Magnetization steps of spins 1 on an elongated square bipyramid

All 10 sites have spin s = 1. H = Σ J Sᵢ·Sⱼ over 20 bonds:
J = 1 on 1–2, 1–4, 1–5, 1–9, 2–3, 2–6, 2–9, 3–4, 3–7, 3–9, 4–8, 4–9, 5–6, 5–8, 5–10, 6–7, 6–10, 7–8, 7–10, 8–10
Bound the lowest energy E(S) of each total spin. With M the total Sᶻ, which M are provably the ground state's in H − hM?

Bounds on E(S) are rounded outwards (lower ones down, upper ones up). Gaps, steps and percentages come from the printed numbers.

The polarized state has E(10) = 20×1 = 20. A magnon Σ uᵢS⁻ᵢ lowers this by ε if εuᵢ = Σⱼ J sⱼ(uᵢ − uⱼ). Here Σⱼ J sⱼ is 4 on every site, which leads to ε(ε − 3)²(ε − 5)⁴(ε − 7)(ε² − 7ε + 8) = 0. The largest ε is 7. With each spin split into 2s spins 1/2, magnons are bosons whose hard cores and SᶻSᶻ repulsion (J > 0) only raise the energy, so E(10 − k) ≥ 20 − 7k, and ε is the saturation field. A mode with this ε has u = 1 on {1,3,6,8} and −1 on {2,4,5,7}, and 0 elsewhere.

For S = 2, split H − 2M into solvable pieces and their symmetry images, whose minima add up to a lower bound. S(A) sums the spins on the sites A, and a ⊗ b → c gives the sizes of two spins and of their sum. M′ is a piece's own M:
  0.25 S(1,2,9)² − 0.5M′ is least at spin 0: 0.25×0 − 0.5×0 = 0 [8 images]
  0.5 S(1,6)·S(2,5) − 0.5M′ is least at 2 ⊗ 2 → 0: 0.5×(−6) − 0.5×0 = −3; likewise S(1,8)·S(4,5), S(2,7)·S(3,6) and S(3,8)·S(4,7)
Bonds in several pieces get their full J: 2×0.5 = 1 on 1–2, 1–5, 1–9 (and bonds equivalent by symmetry). The pieces' fields total 4×0.5 = 2 on every site. Subtract the squares' s(s+1) terms, 12. The sum is −4×3 − 12 = −24, so at M = S, E(S) ≥ −24 + 2S.

A moment bound minimizes ⟨H⟩ requiring only ⟨O†O⟩ ≥ 0 for spin polynomials O of a given degree (at degree 3, scalars and vectors on connected sites), and that S² acts as S(S+1) in the moments used. From degree 2 it also uses two facts about a sector's lowest state: ⟨[H, Sᵢ·Sⱼ×Sₖ]⟩ = 0, and ⟨[O, [H, O]]⟩ ≥ 0 for O = Σ c Sᵢ·Sⱼ. At S = 2 the sizes are 8 (<0.1 s), 114 (0.1 s) and 704 (1 s) moments. Certified bounds on E(S), with the pieces retuned for each S:
S | multiplets | magnons ≥ | pieces ≥ | degree 1 ≥ | degree 2 ≥ | degree 3 ≥ | trial ≤
9 | 9 | 13.000 | 13.000 | 2.041 | 12.857 | 12.999 | 13.000
8 | 45 | 6.000 | 6.000 | −4.001 | 6.472 | 6.661 | 6.671
7 | 155 | −1.000 | 0.000 | −9.292 | 0.835 | 1.038 | 1.061
6 | 405 | −8.000 | −6.000 | −13.833 | −4.048 | −3.850 | −3.817
5 | 837 | −15.000 | −10.000 | −17.623 | −8.175 | −7.994 | −7.950
4 | 1398 | −22.000 | −14.000 | −20.663 | −11.549 | −11.389 | −11.335
3 | 1890 | −29.000 | −18.000 | −22.950 | −14.168 | −14.033 | −13.972
2 | 2025 | −36.000 | −20.000 | −24.501 | −16.032 | −15.917 | −15.875
1 | 1585 | −43.000 | −22.000 | −25.501 | −17.091 | −16.914 | −16.721
0 | 603 | −50.000 | −24.000 | −26.001 | −17.580 | −17.340 | −17.291

Relative to the spectrum's width, about 20 + 17.291 = 37.291, the worst gaps to the trial energies are 88% for magnons (at S = 0), 18% for pieces (at S = 0), 29% for degree 1 (at S = 9), 0.99% for degree 2 (at S = 1) and 0.52% for degree 3 (at S = 1).

M = S is lowest wherever its trial energy − hS is below the lower bound − hS′ of every other spin S′. That proves these steps below saturation:
  M = 0 between h = 0 and −16.914 + 17.291 = 0.377
  M = 1 between h = −16.721 + 17.34 = 0.619 and −15.917 + 16.721 = 0.804
  M = 2 between h = −15.875 + 16.914 = 1.039 and −14.033 + 15.875 = 1.842
  M = 3 between h = −13.972 + 15.917 = 1.945 and −11.389 + 13.972 = 2.583
  M = 4 between h = −11.335 + 14.033 = 2.698 and −7.994 + 11.335 = 3.341
  M = 5 between h = −7.95 + 11.389 = 3.439 and −3.85 + 7.95 = 4.1
  M = 6 between h = −3.817 + 7.994 = 4.177 and 1.038 + 3.817 = 4.855
  M = 7 between h = 1.061 + 3.85 = 4.911 and 6.661 − 1.061 = 5.6
  M = 8 between h = 6.671 − 1.038 = 5.633 and 13 − 6.671 = 6.329
  M = 9 between h = 13 − 6.661 = 6.339 and 20 − 13 = 7
The widest of these, at 1/5 of the full M, spans 11% of the saturation field.